Temple and Lehmann bounds for a sum of two powers in the s wave

In the continuum in three dimensions, H = −∇² + V(r) (ħ = 1, mass ½), with V(r) = r² + 0.2√r. Bound the lowest level E with ℓ = 0, using N-term polynomials in r times r e^(−1.25r) or in r² times r e^(−0.5r²) as reduced radial functions. Errors are relative to the kinetic energy.

Bounds are rounded outwards (lower ones down, upper ones up), and Temple's parameter ρ is rounded down. Errors and the gap come from the printed numbers.

Temple's bound, E ≥ ⟨H⟩ − σ²/(ρ − ⟨H⟩) with σ² = ⟨H²⟩ − ⟨H⟩², follows from (H − E)(H − ρ) ≥ 0. It needs a ρ above ⟨H⟩ and no higher than the rest of this sector's spectrum. Interval arithmetic shows V ≥ r². That harmonic potential, a constant plus b²r² with b = 1, adds b(4n + 3) to that constant for n nodes. It therefore has its second level at 1·7 ≈ 7.000, so take ρ = 7. For reference, node counting gives 3.20693165 < E < 3.20693167, with a kinetic energy near 1.53. The tables give the N-term Ritz upper bound, that state's variance and Temple bound, and Lehmann's lower bound. Brackets give errors from the middle of the node count's interval.

For u = r e^(−1.25r), Hu/u = 2.5/r − 1.5625 + 0.2√r + r². ⟨1/r⟩ = 5/4 = 1.25, ⟨√r⟩ = 3√10 √π/16 ≈ 1.05094 and ⟨r²⟩ = 1.92, so ⟨H⟩ ≈ 3.69269. The square is 6.25/r² − 7.8125/r + 1/√r + 2.44140625 − 0.625√r + 5.04r − 3.125r² + 0.4r^(5/2) + r⁴, so ⟨H²⟩ ≈ 19.53125 − 9.76563 + 1.05094 + 2.44141 − 0.65683 + 6.04800 − 6.00000 + 1.05934 + 9.21600 ≈ 22.92448 and σ² ≈ 9.2885. Temple subtracts 9.2885/3.3073 ≈ 2.808.
With u normalized and ru added, the matrices of 1, H and H² are S ≈ [[1, 1.2], [1.2, 1.92]], H ≈ [[3.69269, 4.75926], [4.75926, 10.7457]] and G ≈ [[22.9245, 23.5658], [23.5658, 95.8426]]. From the unrounded entries, Ritz's equation is λ² − 13.3613λ + 35.4788 ≈ 0. Lehmann's bound, the best Temple bound in the span, is the root below ρ of det(G − ρH − λ(H − ρS)), here λ² − 30.2290λ + 35.7625 ≈ 0.
N | Ritz | its σ² | its Temple bound | Lehmann
1 | 3.70 (32%) | 9.29 | 0.88 (152%) | 0.88 (152%)
2 | 3.66 (30%) | 11.24 | 0.29 (191%) | 1.23 (129%)
3 | 3.39 (12%) | 3.33 | 2.46 (49%) | 2.88 (21%)
4 | 3.241 (2.2%) | 1.32 | 2.88 (21%) | 3.107 (6.5%)
6 | 3.2254 (1.2%) | 1.04 | 2.94 (17%) | 3.147 (3.9%)
8 | 3.2084 (0.096%) | 0.136 | 3.172 (2.3%) | 3.1983 (0.56%)
At N = 8 (70 ms), the Ritz state's innermost 1% of probability carries 49% of σ², and its outermost 1% carries 41%.

For u = r e^(−0.5r²), Hu/u = 3 + 0.2√r. ⟨√r⟩ ≈ 1.037051, so ⟨H⟩ ≈ 3.2074102. The square is 9 + 1.2√r + 0.04r, so ⟨H²⟩ ≈ 9.0000000 + 1.2444612 + 0.0451352 ≈ 10.2895964 and σ² ≈ 0.0021162. Temple subtracts 0.0021162/3.7926 ≈ 0.0005580.
Adding r²u gives S ≈ [[1, 1.5], [1.5, 3.75]], H ≈ [[3.20741, 4.86297], [4.86297, 18.2482]] and G ≈ [[10.2896, 15.9755], [15.9755, 103.639]]. From the unrounded entries, Ritz's equation is λ² − 10.4580309λ + 23.2539222 ≈ 0. Lehmann's is λ² − 10.4702041λ + 23.2925944 ≈ 0.
N | Ritz | its σ² | its Temple bound | Lehmann
1 | 3.207411 (0.031%) | 0.00212 | 3.206852 (0.0052%) | 3.206852 (0.0052%)
2 | 3.206967 (0.0023%) | 0.000344 | 3.206876 (0.0036%) | 3.206876 (0.0036%)
3 | 3.2069401 (0.00055%) | 0.0001294 | 3.206905 (0.0017%) | 3.206905 (0.0017%)
4 | 3.2069348 (0.00021%) | 0.0000668 | 3.206917 (0.00096%) | 3.206917 (0.00096%)
6 | 3.20693249 (0.000054%) | 0.0000272 | 3.2069253 (0.00042%) | 3.2069253 (0.00042%)
8 | 3.20693199 (0.000022%) | 0.0000147 | 3.2069281 (0.00023%) | 3.2069281 (0.00023%)
At N = 8 (70 ms), the Ritz state's innermost 1% of probability carries 49% of σ², and its outermost 1% carries 9%. The node count's ρ = 7.25 would take Lehmann's bound to 3.2069284 (0.00021%).

With ρ = 7, the tables give at best 3.2069281 ≤ E ≤ 3.20693199, a gap of 0.00025%.